Li₃H⁹⁺ as a zigzag: a lower bound from the local energy, built term by term

An electron moves around these fixed nuclei, with positions (x, y, z) in bohr:
  1: charge 1 at (0.659, 0.227, 0)
  2: charge 3 at (0.359, −0.045, 0)
  3: charge 3 at (−0.041, 0.155, 0)
  4: charge 3 at (−0.341, −0.117, 0)
E is the ground-state energy. In atomic units, without the constant repulsion between the nuclei, H = −∇²/2 + V, where V is the sum over the nuclei of −(charge)/(distance from the nucleus). Write Δ for ∇².
A variational calculation with many Gaussians gives E ≈ −19.841 (computed). The task is to prove a lower bound without a basis set.

Terms that are alike share a coefficient, and are written as sums:
  Σ is over all the nuclei
  Σ_A is over nucleus 1
  Σ_B is over nucleus 2
  Σ_C is over nucleus 3
  Σ_D is over nucleus 4
  Σ_K is over the pair (1, 2), 0.40 apart
  Σ_L is over the pair (3, 4), 0.40 apart
  Σ_M is over the pair (2, 3), 0.45 apart
Inside a sum, a is the electron's distance from the first nucleus and b from the second. So |∇a| = 1 and Δa = 2/a, and c = ∇a·∇b is the cosine of the angle between the directions to the two nuclei. Also r² = x² + y² + z².

The local energy of φ = exp(−S) is
  W = Hφ/φ = V + ΔS/2 − |∇S|²/2.
For any state ψ, integration by parts gives ⟨ψ|H − W|ψ⟩ = ∫|∇ψ − ψ∇φ/φ|²/2 ≥ 0, so E ≥ inf W (Barta's inequality). Here S must be finite inside the region. It may have cusps, but no kink across a surface, which would add a delta function to W. W is concave in the coefficients of S, so optimizing them is a convex problem with one constraint for each configuration, and only a few constraints are active. Adding a multiple of f to S changes W at the rate Δf/2 − ∇S·∇f. It can raise the best bound by at most its coefficient times the sum of these rates, weighted by the active constraints' Lagrange multipliers. Limits are for ε → 0⁺. Where W diverges, the constraint is that its leading coefficient is not negative, and the rates are those of that coefficient. The rates use the printed coefficients. Multipliers and optimized values are only computed. The multipliers add up to 1, apart from those where W diverges, and negligible ones are left out. “Proved” means that W ≥ the bound was verified for all configurations by interval arithmetic on boxes, with 1/r as a coordinate far away, and with each pole bounded through its coefficient. Proved bounds are rounded down, and the gaps and their percentages come from the bounds and E as printed.

Start with S = α Σ_A(a) + β Σ_B(a) + γ Σ_C(a) + δ Σ_D(a), a product of orbitals on all the nuclei. W's poles at the nuclei must not be negative, so α ≥ 1, β ≥ 3, γ ≥ 3 and δ ≥ 3. But far away all the ∇a are parallel, so |∇S|² tends to at least 100, and the best bound is only −50. S needs each cusp only near its own nucleus.

Each new term comes from a scan of simple ones, with additive constants sized from the variational calculation. Every candidate in turn is added, with all the coefficients roughly optimized, and one is picked by how close its bound comes to the computed E, with a penalty for a long formula. The other candidates shown are sampled afterwards, favouring those that gain, but leaving out any that beat it or nearly tie. Pairs of the candidates shown are tried too, though some may be skipped. A pair is kept only if it looks clearly better than those tried that include the term picked and have no tiny coefficient. The search also tries dropping a term that it added earlier, or changing any additive constant in it. These tries are reported only when they are adopted.

Round 1. About 380 candidates are tried for a term ηf, including these:
  f = ln(0.1 Σ_A(exp(−3a)) + Σ_B(exp(−3a)) + Σ_C(exp(−3a)) + Σ_D(exp(−3a))).
  f = Σ_B(√(0.1 + a²)), Δf = Σ_B(3/√(0.1 + a²) − a²/((0.1 + a²)√(0.1 + a²))).
  f = y²/(0.03 + r²), Δf = 2/(0.03 + r²) − 14y²/(0.03 + r²)² + 8r²y²/(0.03 + r²)³.
  f = Σ_B(√(0.3 + a²)), Δf = Σ_B(3/√(0.3 + a²) − a²/((0.3 + a²)√(0.3 + a²))).
With all the coefficients optimized again:
  f | best η | bound
  ln(0.1 Σ_A(exp(−3a)) + Σ_B(exp(−3a)) + Σ_C(exp(−3a)) + Σ_D(exp(−3a))) | −1.3 | −20.6
  Σ_B(√(0.1 + a²)) | −2.4 | −38.4
  y²/(0.03 + r²) | no gain (meaning under about 1% of what is left to gain)
  Σ_B(√(0.3 + a²)) | −3.4 | −37.4
Keep ln(0.1 Σ_A(exp(−3a)) + Σ_B(exp(−3a)) + Σ_C(exp(−3a)) + Σ_D(exp(−3a))), so that S = α Σ_A(a) + β Σ_B(a) + γ Σ_C(a) + δ Σ_D(a) + η ln(0.1 Σ_A(exp(−3a)) + Σ_B(exp(−3a)) + Σ_C(exp(−3a)) + Σ_D(exp(−3a))).
With η = −1.31, δ = 0.4, γ = 0.7, β = 0.24 and α = 0.32, E ≥ −20.59 is proved, which leaves a gap of 0.75 to the computed E.

Round 2. About 360 candidates are tried for a term ζf, including these:
  f = ln(Σ_A(exp(−6a)) + Σ_B(exp(−6a)) + Σ_C(exp(−6a)) + 0.1 Σ_D(exp(−6a))).
  f = Σ_D(1/(0.1 + a²)), Δf = Σ_D(8a²/(0.1 + a²)³ − 6/(0.1 + a²)²).
  f = Σ_M(a/(1 + b)), Δf = Σ_M(2/(a(1 + b)) − 2a/(b(1 + b)²) − 2c/(1 + b)² + 2a/(1 + b)³).
  f = √(0.3 + r²), Δf = 3/√(0.3 + r²) − r²/((0.3 + r²)√(0.3 + r²)).
  f = ln(Σ_A(exp(−6a)) + Σ_B(exp(−6a)) + Σ_C(exp(−6a)) + 0.2 Σ_D(exp(−6a))).
With all the coefficients optimized again:
  f | best ζ | bound
  ln(Σ_A(exp(−6a)) + Σ_B(exp(−6a)) + Σ_C(exp(−6a)) + 0.1 Σ_D(exp(−6a))) | −0.033 | −20.50
  Σ_D(1/(0.1 + a²)) | 0.020 | −20.38
  Σ_M(a/(1 + b)) | −0.24 | −20.51
  √(0.3 + r²) | 0.91 | −20.30
  ln(Σ_A(exp(−6a)) + Σ_B(exp(−6a)) + Σ_C(exp(−6a)) + 0.2 Σ_D(exp(−6a))) | −0.053 | −20.49
Keep √(0.3 + r²), so that S = α Σ_A(a) + β Σ_B(a) + γ Σ_C(a) + δ Σ_D(a) + η ln(0.1 Σ_A(exp(−3a)) + Σ_B(exp(−3a)) + Σ_C(exp(−3a)) + Σ_D(exp(−3a))) + ζ√(0.3 + r²).
With ζ = 0.9, η = −1.47, δ = 0.08, γ = 0.33, β = −0.12 and α = 0.29, E ≥ −20.32 is proved, which leaves a gap of 0.48.
At the optimum, the active constraints are:
  (1) (0.02, −0.05, 0.05), 0.22 from nucleus 3: multiplier 0.4
  (2) (−0.23, 0.25, 0), 0.21 from nucleus 3: multiplier 0.35
  (3) (0.81, 0.24, 0), 0.15 from nucleus 1: multiplier 0.25
  (4) (0.359 + ε, −0.045, 0), on nucleus 2: εW → β − 2.12η − 3 (to three digits), multiplier 0.57

Round 3. About 350 candidates are tried for a term κf, including these:
  f = ln(0.3 + r²), Δf = 6/(0.3 + r²) − 4r²/(0.3 + r²)².
  f = ln(Σ_A(exp(−3a)) + Σ_B(exp(−3a)) + 10 Σ_C(exp(−3a)) + Σ_D(exp(−3a))).
  f = ln(Σ_A(exp(−1.5a)) + Σ_B(exp(−1.5a)) + Σ_C(exp(−1.5a)) + 0.5 Σ_D(exp(−1.5a))).
  f = Σ_K(1/(a + b)), Δf = Σ_K(−2/(a(a + b)²) − 2/(b(a + b)²) + 4(1 + c)/(a + b)³).
With all the coefficients optimized again:
  f | rates at (1), (2), (3), (4) | weighted sum | best κ | bound
  ln(0.3 + r²) | 8.7, −1.4, −7.8, 0 | 1.0 | 0.19 | −20.17
  ln(Σ_A(exp(−3a)) + Σ_B(exp(−3a)) + 10 Σ_C(exp(−3a)) + Σ_D(exp(−3a))) | −5.8, −0.93, 6.4, −0.74 | −1.5 | −0.31 | −20.09
  ln(Σ_A(exp(−1.5a)) + Σ_B(exp(−1.5a)) + Σ_C(exp(−1.5a)) + 0.5 Σ_D(exp(−1.5a))) | −2.7, 1.2, 2.2, −0.67 | −0.49 | −0.64 | −20.12
  Σ_K(1/(a + b)) | −0.36, 3.0, 17, −6.1 | 1.7 | 0.0099 | −20.29
Keep ln(Σ_A(exp(−3a)) + Σ_B(exp(−3a)) + 10 Σ_C(exp(−3a)) + Σ_D(exp(−3a))), so that S = α Σ_A(a) + β Σ_B(a) + γ Σ_C(a) + δ Σ_D(a) + η ln(0.1 Σ_A(exp(−3a)) + Σ_B(exp(−3a)) + Σ_C(exp(−3a)) + Σ_D(exp(−3a))) + ζ√(0.3 + r²) + κ ln(Σ_A(exp(−3a)) + Σ_B(exp(−3a)) + 10 Σ_C(exp(−3a)) + Σ_D(exp(−3a))).
With κ = −0.3, ζ = 1.4, η = −1.394, δ = −0.1, γ = −0.38, β = −0.18 and α = 0.144, E ≥ −20.1 is proved, which leaves a gap of 0.26.
At the optimum, the active constraints are:
  (1) (−0.267, 0.197, 0), 0.23 from nucleus 3: multiplier 0.43
  (2) (0.36, 0.22, 0.34), 0.43 from nucleus 2: multiplier 0.29
  (3) (0.06, −0.05, 0), 0.23 from nucleus 3: multiplier 0.17
  (4) (0.31, 0.14, 0.1), 0.22 from nucleus 2: multiplier 0.08
  (5) (0.38, −0.07, 0), 0.033 from nucleus 2: multiplier 0.03

Round 4. About 320 candidates are tried for a term νf, including these:
  f = ln(Σ(exp(−3a))), for which, with m for the sum, ∇m = Σ((−3 exp(−3a))∇a), Δm = Σ((9 − 6/a) exp(−3a)) and Δf = Δm/m − |∇m|²/m².
  f = Σ_L(b/(0.3 + a)), Δf = Σ_L(2/(b(0.3 + a)) − 2b/(a(0.3 + a)²) − 2c/(0.3 + a)² + 2b/(0.3 + a)³).
  f = Σ_K(1/(a + b)).
  f = ln(Σ(1/(0.5 + a²))), for which, with m for the sum, ∇m = Σ((−2a/(0.5 + a²)²)∇a), Δm = Σ(8a²/(0.5 + a²)³ − 6/(0.5 + a²)²) and Δf = Δm/m − |∇m|²/m².
  f = Σ_K((a − b)³), Δf = Σ_K(−6a²/b + 30a + 6b²/a − 30b − 12ac + 12bc).
  f = Σ_L(1/(a + b)), Δf = Σ_L(−2/(a(a + b)²) − 2/(b(a + b)²) + 4(1 + c)/(a + b)³).
  f = Σ_K(1/(0.1 + ab)), Δf = Σ_K(−2a/(b(0.1 + ab)²) − 2b/(a(0.1 + ab)²) − 2c/(0.1 + ab)² + 2a²/(0.1 + ab)³ + 2b²/(0.1 + ab)³ + 4abc/(0.1 + ab)³).
With all the coefficients optimized again:
  f | rates at (1), (2), (3), (4), (5) | weighted sum | best ν | bound
  ln(Σ(exp(−3a))) | 0.88, 5.6, −4.0, −2.7, −44 | −0.21 | no gain
  Σ_L(b/(0.3 + a)) | 4.2, −0.39, 2.5, −2.5, 0.57 | 1.9 | 0.033 | −20.038
  Σ_K(1/(a + b)) | 2.7, 5.9, −1.2, −8.7, −120 | −1.6 | no gain
  ln(Σ(1/(0.5 + a²))) | −0.14, 1.8, −3.1, −2.2, −1.3 | −0.28 | −0.14 | −20.063
  Σ_K((a − b)³) | 0.19, 0.058, −0.86, 0.97, −7.8 | −0.20 | no gain
  Σ_L(1/(a + b)) | 4.3, 4.2, −1.3, 3.8, 5.4 | 3.3 | 0.0043 | −20.077
  Σ_K(1/(0.1 + ab)) | 12, 23, −9.6, −26, −720 | −13 | −0.0011 | −20.080
Keep Σ_L(b/(0.3 + a)), so that S = α Σ_A(a) + β Σ_B(a) + γ Σ_C(a) + δ Σ_D(a) + η ln(0.1 Σ_A(exp(−3a)) + Σ_B(exp(−3a)) + Σ_C(exp(−3a)) + Σ_D(exp(−3a))) + ζ√(0.3 + r²) + κ ln(Σ_A(exp(−3a)) + Σ_B(exp(−3a)) + 10 Σ_C(exp(−3a)) + Σ_D(exp(−3a))) + ν Σ_L(b/(0.3 + a)).
With ν = 0.03, κ = −0.2, ζ = 1.4, η = −1.43, δ = −0.16, γ = −0.15, β = −0.178 and α = 0.14, E ≥ −20.047 is proved, which leaves a gap of 0.21.
At the optimum, the active constraints with the largest multipliers are:
  (1) (0.1, 0.01, 0), 0.20 from nucleus 3: multiplier 0.314
  (2) (−0.29, 0.25, 0), 0.27 from nucleus 3: multiplier 0.26
  (3) (0.4, 0.22, 0.27), 0.37 from nucleus 1: multiplier 0.24
  (4) (−0.49, −0.12, 0), 0.15 from nucleus 4: multiplier 0.15

Round 5. About 310 candidates are tried for a term τf, including these:
  f = (x³ − 3xy²)/(0.03 + r²)², Δf = −36x³/(0.03 + r²)³ + 108xy²/(0.03 + r²)³ + 24r²x³/(0.03 + r²)⁴ − 72r²xy²/(0.03 + r²)⁴.
  f = 1/Σ(1/(0.2 + a)), for which, with m for the sum, ∇m = Σ((−1/(0.2 + a)²)∇a), Δm = Σ(2/(0.2 + a)³ − 2/(a(0.2 + a)²)) and Δf = 2|∇m|²/m³ − Δm/m².
  f = ln(Σ_A(exp(−3a)) + 10 Σ_B(exp(−3a)) + Σ_C(exp(−3a)) + Σ_D(exp(−3a))).
  f = x/(0.1 + r²), Δf = 8r²x/(0.1 + r²)³ − 10x/(0.1 + r²)².
  f = Σ_C(√(0.1 + a²)), Δf = Σ_C(3/√(0.1 + a²) − a²/((0.1 + a²)√(0.1 + a²))).
  f = x/(0.1 + r²)², Δf = 24r²x/(0.1 + r²)⁴ − 20x/(0.1 + r²)³.
  f = Σ_L(a/(1 + b)), Δf = Σ_L(2/(a(1 + b)) − 2a/(b(1 + b)²) − 2c/(1 + b)² + 2a/(1 + b)³).
With all the coefficients optimized again:
  f | best τ | bound
  (x³ − 3xy²)/(0.03 + r²)² | −0.000069 | −20.035
  1/Σ(1/(0.2 + a)) | no gain
  ln(Σ_A(exp(−3a)) + 10 Σ_B(exp(−3a)) + Σ_C(exp(−3a)) + Σ_D(exp(−3a))) | −0.17 | −19.986
  x/(0.1 + r²) | −0.0032 | −20.019
  Σ_C(√(0.1 + a²)) | 0.084 | −20.029
  x/(0.1 + r²)² | −0.00019 | −20.017
  Σ_L(a/(1 + b)) | −0.096 | −20.030
Keep ln(Σ_A(exp(−3a)) + 10 Σ_B(exp(−3a)) + Σ_C(exp(−3a)) + Σ_D(exp(−3a))), so that S = α Σ_A(a) + β Σ_B(a) + γ Σ_C(a) + δ Σ_D(a) + η ln(0.1 Σ_A(exp(−3a)) + Σ_B(exp(−3a)) + Σ_C(exp(−3a)) + Σ_D(exp(−3a))) + ζ√(0.3 + r²) + κ ln(Σ_A(exp(−3a)) + Σ_B(exp(−3a)) + 10 Σ_C(exp(−3a)) + Σ_D(exp(−3a))) + ν Σ_L(b/(0.3 + a)) + τ ln(Σ_A(exp(−3a)) + 10 Σ_B(exp(−3a)) + Σ_C(exp(−3a)) + Σ_D(exp(−3a))).
With τ = −0.17, ν = 0.04, κ = −0.3, ζ = 1.46, η = −1.31, δ = −0.2, γ = −0.291, β = −0.472 and α = 0.11, E ≥ −19.994 is proved, which leaves a gap of 0.15.
At the optimum, the active constraints with the largest multipliers, apart from those where W diverges, are:
  (1) (−0.33, 0.23, 0.15), 0.33 from nucleus 3: multiplier 0.38
  (2) (−0.03, −0.06, 0), 0.22 from nucleus 3: multiplier 0.26
  (3) (0.33, 0.17, 0), 0.22 from nucleus 2: multiplier 0.16
  (4) (−0.11, 0.14, 0.53), 0.53 from nucleus 3: multiplier 0.13

Round 6. About 280 candidates are tried for a term ξf, including these:
  f = ln(Σ_A(exp(−6a)) + 2 Σ_B(exp(−6a)) + Σ_C(exp(−6a)) + Σ_D(exp(−6a))).
  f = Σ_M((a − b)²/(a + b)²), Δf = Σ_M(4(a − b)/(a(a + b)²) − 4(a − b)/(b(a + b)²) + 4(1 − c)/(a + b)² − 4(a − b)²/(a(a + b)³) − 4(a − b)²/(b(a + b)³) + 12(1 + c)(a − b)²/(a + b)⁴).
  f = ln(Σ_A(exp(−6a)) + Σ_B(exp(−6a)) + 0.7 Σ_C(exp(−6a)) + Σ_D(exp(−6a))).
  f = Σ_M(1/(0.1 + ab)), Δf = Σ_M(−2a/(b(0.1 + ab)²) − 2b/(a(0.1 + ab)²) − 2c/(0.1 + ab)² + 2a²/(0.1 + ab)³ + 2b²/(0.1 + ab)³ + 4abc/(0.1 + ab)³).
  f = Σ_C(a²/(1 + a)), Δf = Σ_C(6/(1 + a) − 6a/(1 + a)² + 2a²/(1 + a)³).
  f = Σ_M(a/(0.1 + b)), Δf = Σ_M(2/(a(0.1 + b)) − 2a/(b(0.1 + b)²) − 2c/(0.1 + b)² + 2a/(0.1 + b)³).
  f = ln(Σ_A(exp(−6a)) + 0.03 Σ_B(exp(−6a)) + Σ_C(exp(−6a)) + Σ_D(exp(−6a))).
With all the coefficients optimized again:
  f | best ξ | bound
  ln(Σ_A(exp(−6a)) + 2 Σ_B(exp(−6a)) + Σ_C(exp(−6a)) + Σ_D(exp(−6a))) | 0.031 | −19.955
  Σ_M((a − b)²/(a + b)²) | −0.0018 | −19.984
  ln(Σ_A(exp(−6a)) + Σ_B(exp(−6a)) + 0.7 Σ_C(exp(−6a)) + Σ_D(exp(−6a))) | 0.020 | −19.963
  Σ_M(1/(0.1 + ab)) | −0.00066 | −19.982
  Σ_C(a²/(1 + a)) | 0.10 | −19.979
  Σ_M(a/(0.1 + b)) | −0.00037 | −19.984
  ln(Σ_A(exp(−6a)) + 0.03 Σ_B(exp(−6a)) + Σ_C(exp(−6a)) + Σ_D(exp(−6a))) | 0.0062 | −19.975
Keep ln(Σ_A(exp(−6a)) + 2 Σ_B(exp(−6a)) + Σ_C(exp(−6a)) + Σ_D(exp(−6a))), so that S = α Σ_A(a) + β Σ_B(a) + γ Σ_C(a) + δ Σ_D(a) + η ln(0.1 Σ_A(exp(−3a)) + Σ_B(exp(−3a)) + Σ_C(exp(−3a)) + Σ_D(exp(−3a))) + ζ√(0.3 + r²) + κ ln(Σ_A(exp(−3a)) + Σ_B(exp(−3a)) + 10 Σ_C(exp(−3a)) + Σ_D(exp(−3a))) + ν Σ_L(b/(0.3 + a)) + τ ln(Σ_A(exp(−3a)) + 10 Σ_B(exp(−3a)) + Σ_C(exp(−3a)) + Σ_D(exp(−3a))) + ξ ln(Σ_A(exp(−6a)) + 2 Σ_B(exp(−6a)) + Σ_C(exp(−6a)) + Σ_D(exp(−6a))).
With ξ = 0.03, τ = −0.2, ν = 0.035, κ = −0.31, ζ = 1.44, η = −1.377, δ = −0.213, γ = −0.347, β = −0.548 and α = 0.127, E ≥ −19.959 is proved, which leaves a gap of 0.12.

In all, S = 0.127 Σ_A(a) − 0.548 Σ_B(a) − 0.347 Σ_C(a) − 0.213 Σ_D(a) − 1.377 ln(0.1 Σ_A(exp(−3a)) + Σ_B(exp(−3a)) + Σ_C(exp(−3a)) + Σ_D(exp(−3a))) + 1.44√(0.3 + r²) − 0.31 ln(Σ_A(exp(−3a)) + Σ_B(exp(−3a)) + 10 Σ_C(exp(−3a)) + Σ_D(exp(−3a))) + 0.035 Σ_L(b/(0.3 + a)) − 0.2 ln(Σ_A(exp(−3a)) + 10 Σ_B(exp(−3a)) + Σ_C(exp(−3a)) + Σ_D(exp(−3a))) + 0.03 ln(Σ_A(exp(−6a)) + 2 Σ_B(exp(−6a)) + Σ_C(exp(−6a)) + Σ_D(exp(−6a)))
gives E ≥ −19.959. The gap is 0.59% of the binding energy, −E.